Temple and Schur bounds for Fe₅ as a sulfide-bridged cubane with a dangling site

Sites 1, 2, 3, 5 are Fe²⁺ (s = 2); site 4 is Fe³⁺ (s = 5/2). H = Σ J Sᵢ·Sⱼ over 7 bonds (model values, cm⁻¹):
J = 170 on 4–5
J = 150 on 1–2, 1–4, 2–3, 3–4
J = 100 on 1–3, 2–4
Bound E(S), the lowest energy of total spin S, and find the ground state's spin.

Bounds are rounded outwards (lower ones down, upper ones up), and the squared elements w and the terms of Schur's sum are rounded up. Errors and differences come from the printed numbers.

With S(…) summing spins, H is H₀ = 100 S₁·S₃ + 150 S(1,3)·S₂ + 150 S(1,2,3,5)·S₄ plus V = −50 S₂·S₄ + 20 S₄·S₅. If S(1,3), S(1,2,3) and S(1,2,3,5) have spins a, b and c, H₀ has Kambe's levels ε = −25 a(a+1) + 75 b(b+1) − 75 c(c+1) + 75 S(S+1) − 1706.25. Piece by piece,
  −50 S₂·S₄ ≥ −50×2×(5/2) = −250
  20 S₄·S₅ ≥ −20×2×(5/2 + 1) = −140
So V ≥ −250 − 140 = −390.

By Weyl, a sector's nth level is at least its nth ε − 390; ρ is this bound for n = 2. Its first Kambe state has ⟨H⟩ = η ≥ E, where each bond of V adds J × projection factors × the dot product of the groups it joins. V's squared elements w to other states follow from 6j symbols, and only nonzero ones are listed. Temple gives E ≥ η − Σw/(ρ − η) if η < ρ. The Schur complement gives E ≥ L if L < ρ and Σ w/(ε − 390 − L) ≤ η − L.

S = 3/2, 60 multiplets: (a, b, c) = (4, 2, 4) at ε = −2975, (3, 2, 4) at −2775, (2, 2, 4) at −2625, (1, 2, 4) at −2525, …
  η = −2975 − 50×(−1/3)×(−25/2) + 20×(1/2)×(−25/2) = −9925/3, between −3308.34 and −3308.33, and ρ = −3165.
  To (4, 3, 4) at −2525: w = 50²×3125/1008 < 7751
  To (4, 2, 3) at −2375: w = (−2×50 + 3×20)²×15/112 < 214.3
  To (4, 3, 3) at −1925: w = 50²×25/784 < 79.72
  Temple: E ≥ −3308.34 − 8045.02/143.33 ≥ −3364.5.
  Schur: L = −3327.6 works, as 7751/412.6 + 214.3/562.6 + 79.72/1012.6 ≤ 18.79 + 0.39 + 0.08 = 19.26 ≤ 19.26.

S = 5/2, 75 multiplets: (a, b, c) = (4, 3, 5) at ε = −2900, (3, 3, 5) at −2700, (4, 2, 4) at −2600, (2, 3, 5) at −2550, …
  η = −2900 − 50×(−1/20)×(−15) + 20×(2/5)×(−15) = −3057.5, and ρ = −3090.
  To (4, 2, 4) at −2600: w = 50²×1375/378 < 9094
  To (4, 4, 5) at −2300: w = 50²×33/16 < 5157
  To (4, 3, 4) at −2150: w = (−50 + 12×20)²×11/864 < 459.7
  To (4, 4, 4) at −1550: w = 50²×11/672 < 40.93
  Temple fails, as η ≥ ρ.
  Schur: L = −3133.4 works, as 9094/143.4 + 5157/443.4 + 459.7/593.4 + 40.93/1193.4 ≤ 63.42 + 11.64 + 0.78 + 0.04 = 75.88 ≤ 75.9.

S = 1/2, 33 multiplets: (a, b, c) = (3, 1, 3) at ε = −2700, (4, 2, 3) at −2600, (2, 1, 3) at −2550, (1, 1, 3) at −2450, …
  η = −2700 − 50×(−1/3)×(−10) + 20×(2/3)×(−10) = −3000, and ρ = −2990.
  To (3, 2, 3) at −2400: w = 50²×20/3 < 16667
  To (3, 1, 2) at −2250: w = (−50 + 20)²×7/18 = 350
  To (3, 2, 2) at −1950: w = 50²×1/15 < 166.7
  Temple: E ≥ −3000 − 17183.7/10 ≥ −4718.4, worse than Weyl's −3090.
  Schur: L = −3062.3 works, as 16667/272.3 + 350/422.3 + 166.7/722.3 ≤ 61.21 + 0.83 + 0.24 = 62.28 ≤ 62.3.

S = 7/2, 76 multiplets: (a, b, c) = (4, 4, 6) at ε = −2675, (3, 4, 6) at −2475, (4, 3, 5) at −2375, (2, 4, 6) at −2325, …
  η = −2675 − 50×(1/10)×(−35/2) + 20×(1/3)×(−35/2) = −16225/6, between −2704.17 and −2704.16, and ρ = −2865.
  To (4, 3, 5) at −2375: w = 50²×455/96 < 11849
  To (4, 5, 6) at −1925: w = 50²×49/44 < 2785
  To (4, 4, 5) at −1775: w = (−3×50 − 20×20)²×91/15840 < 1738
  To (4, 5, 5) at −1025: w = 50²×49/7260 < 16.88
  Temple fails, as η ≥ ρ.
  Schur: L = −2865.1 works, as 11849/100.1 + 2785/550.1 + 1738/700.1 + 16.88/1450.1 ≤ 118.38 + 5.07 + 2.49 + 0.02 = 125.96 ≤ 160.93. Only L < ρ stops L from rising, although V doesn't couple the first state to the second.

Diagonalization certifies −3320.005 ≤ E(3/2) ≤ −3320.004. Errors from that upper end, relative to η − E ≈ −3308.33 + 3320.004 = 11.674, with Schur and Ritz keeping the lowest Kambe states exactly:
  Weyl: ≥ −3365 (385%)
  Temple: ≥ −3364.5 (381%)
  1 to 3 states: ≥ −3327.6 (65%), ≤ −3308.33 (100%)
  5 states: ≥ −3320.069 (0.56%), ≤ −3319.84 (1.4%)
  10 to 17 states: ≥ −3320.069 (0.56%), ≤ −3319.86 (1.2%)
Second-order perturbation theory, −3308.33 − 7751/450 − 214.3/600 − 79.72/1050 ≈ −3326.0, is too low by 51% of η − E.

For other spins Weyl gives E(9/2) ≥ −2690 from (4, 5, 7), E(11/2) ≥ −2165 from (4, 6, 8), E(13/2) ≥ −1190 from (4, 6, 8), and no less for the rest. So S = 3/2 is lowest, by between −3133.4 + 3320.004 = 186.604 and −3057.5 + 3320.005 = 262.505 cm⁻¹.